Bounds on the magnetization curve of the spin-3/2 Heisenberg antiferromagnet on the pendant-spin honeycomb lattice, J = (1, 1)

Spins 3/2 sit on the infinite honeycomb lattice with one extra site hanging from every site. Its 2D cell has four sites (A1, A2, B1, B2), and A2(−1,0) is A2 shifted by (−1,0) cells. Each cell's five bonds form two symmetry classes:
class 1, J₁ = 1: A1–A2, A1–A2(−1,0), A1–A2(0,−1) (making a connected net)
class 2, J₂ = 1: A1–B2, A2–B1 (to the pendant sites, making dimers)
H = Σ J Sᵢ·Sⱼ − h Σ Sᶻᵢ counts each bond once, with ħ = 1. Bound the ground-state energy per site e at every h ≥ 0, and the field h* at which all spins become polarized.

Decimal bounds and ranges are rounded outwards (lower ends down, upper ends up). Gaps and the trial energy's size come from the rounded bounds.

Let c₁, c₂ be the mean of ⟨S·S⟩ over each class, and m that of ⟨Sᶻ⟩, which by site letter is m = (1/2)m(A) + (1/2)m(B). Then e = (3/4)c₁ + (1/2)c₂ − hm. A piece with total spin T has Tᶻ ≤ T, so any rising line under its levels, plotted against T, is an operator inequality in Tᶻ. Averaged over the piece's symmetry copies, it holds for these means in any state. S₁, S₂, … are a piece's spins as listed, and a sum of spins shares its letter with its quantum number.

The bond A1–A2 has levels −15/4, −11/4, −3/4, 9/4 at T = 0, 1, 2, 3, so c₁ ≥ max[−15/4, 2m(A) − 15/4, 4m(A) − 19/4, 6m(A) − 27/4].
The bond A1–B2 likewise gives c₂ ≥ max[−15/4, m(A) + m(B) − 15/4, 2m(A) + 2m(B) − 19/4, 3m(A) + 3m(B) − 27/4].
(a) On the four-arm star {A1, A2, B2, A2(−1,0), A2(0,−1)}, K = S₂+S₃+S₄+S₅ and T = S₁+K give S₁·K = (1/2)T(T+1) − (1/2)K(K+1) − 15/8. Its lowest level for each T is −9/2, −6, −15/2, −9, −21/2, −5, 3/2, 9 at T = 1/2, 3/2, 5/2, 7/2, 9/2, 11/2, 13/2, 15/2, and Tᶻ averages to 4m(A) + m(B). So
  3c₁ + c₂ ≥ max[−21/2, 22m(A) + (11/2)m(B) − 141/4, 26m(A) + (13/2)m(B) − 163/4, 30m(A) + (15/2)m(B) − 189/4].
(b) On the three-arm star {A1, A2, A2(−1,0), A2(0,−1)}, K = S₂+S₃+S₄ and T = S₁+K give S₁·K = (1/2)T(T+1) − (1/2)K(K+1) − 15/8. Its lowest level for each T is −15/4, −21/4, −27/4, −33/4, −17/4, 3/4, 27/4 at T = 0, 1, 2, 3, 4, 5, 6, and Tᶻ averages to 4m(A). So
  3c₁ ≥ max[−33/4, 16m(A) − 81/4, 20m(A) − 97/4, 24m(A) − 117/4].

Minimizing e under these, with c₁ ≤ 9/4, c₂ ≤ 9/4, |m(A)| ≤ 3/2 and |m(B)| ≤ 3/2, gives a broken line:
h | optimal c₁, c₂ | optimal m(A), m(B) | e ≥
0 to 1/2 | −9/4, −15/4 | 5/8, −5/8 | −57/16
1/2 to 1 | −31/12, −11/4 | 13/24, 11/24 | −53/16 − (1/2)h
1 to 2 | −11/4, −9/4 | 1/2, 3/4 | −51/16 − (5/8)h
2 to 9 | −11/4, −3/4 | 1/2, 3/2 | −39/16 − h
9 to 12 | −3/4, 3/4 | 1, 3/2 | −3/16 − (5/4)h
above 12 | 9/4, 9/4 | 3/2, 3/2 | 45/16 − (3/2)h
As e is concave in h, and its slope is at least −3/2, only the corners need proof, each by a positive combination of the inequalities. For example:
  h = 0: e = (1/4)c₂ + (1/4)(3c₁ + c₂) ≥ −15/16 − 21/8 = −57/16
  h = 2: e = (1/2)(c₂ − 2m(A) − 2m(B)) + (3/4)c₁ ≥ −19/8 − 33/16 = −71/16
  h = 12: e = (9/2)(−m(B)) + (3/4)(c₁ − 6m(A)) + (1/2)(c₂ − 3m(A) − 3m(B)) ≥ −27/4 − 81/16 − 27/8 = −243/16

Trial states give upper bounds. In the cone state the spins have azimuth 0° at A1, 180° at A2, 0° at B1, 180° at B2 in every cell, and one polar angle θ. So e ≤ −(45/16) sin²θ + (45/16) cos²θ − (3/2)h cos θ, which is least at cos θ = (2/15)h, up to 1.
State 1 has A1 and B1 down and the rest up: c₁ = −9/4, c₂ = −9/4 and m = 0, so e ≤ −45/16.
State 2 has A1 down and the rest up: c₁ = −9/4, c₂ = 0 and m = 3/4, so e ≤ −27/16 − (3/4)h.
State 3 has all spins up: c₁ = 9/4, c₂ = 9/4 and m = 3/2, so e ≤ 45/16 − (3/2)h.

The pieces are added one at a time below. Gaps are relative to 2.812, the size of the trial energy at h = 0. The last column is what the inequalities allow once e is at most the trial energy, before that is rounded.
h | e ≥ from bonds | with (a) | with (b) | e ≤ | gap | m over its saturated value
0 | −4.688 | −3.563 | −3.563 | −2.812 (state 1) | 27% | ≤ 0.55
2 | −5.188 | −4.719 | −4.438 | −3.212 (cone) | 44% | ≤ 0.79
4 | −6.688 | −6.532 | −6.438 | −4.687 (state 2) | 62% | 0.21 to 0.88
6 | −8.438 | −8.438 | −8.438 | −6.412 (cone) | 72% | 0.34 to 0.98
8 | −10.438 | −10.438 | −10.438 | −9.187 (state 3) | 44% | 0.52 to 1.00
10 | −12.688 | −12.688 | −12.688 | −12.187 (state 3) | 18% | 0.64 to 1.00

Above h = 12 the lower bound equals the polarized state's energy, so h* ≤ 12. The cone is lower than that state up to h = 15/2. Small tilts εu, with u = −6, 6, −1, 1 on A1, A2, B1, B2, do better. As Σ(uᵢ − uⱼ)² is 432 and 98 by class, they change a cell's energy by ε²/2 times hΣSᵢuᵢ² − ΣJSᵢSⱼ(uᵢ − uⱼ)² = 111h − 2385/2, which is negative for h < 795/74. So 10.743 ≤ h* ≤ 12.000.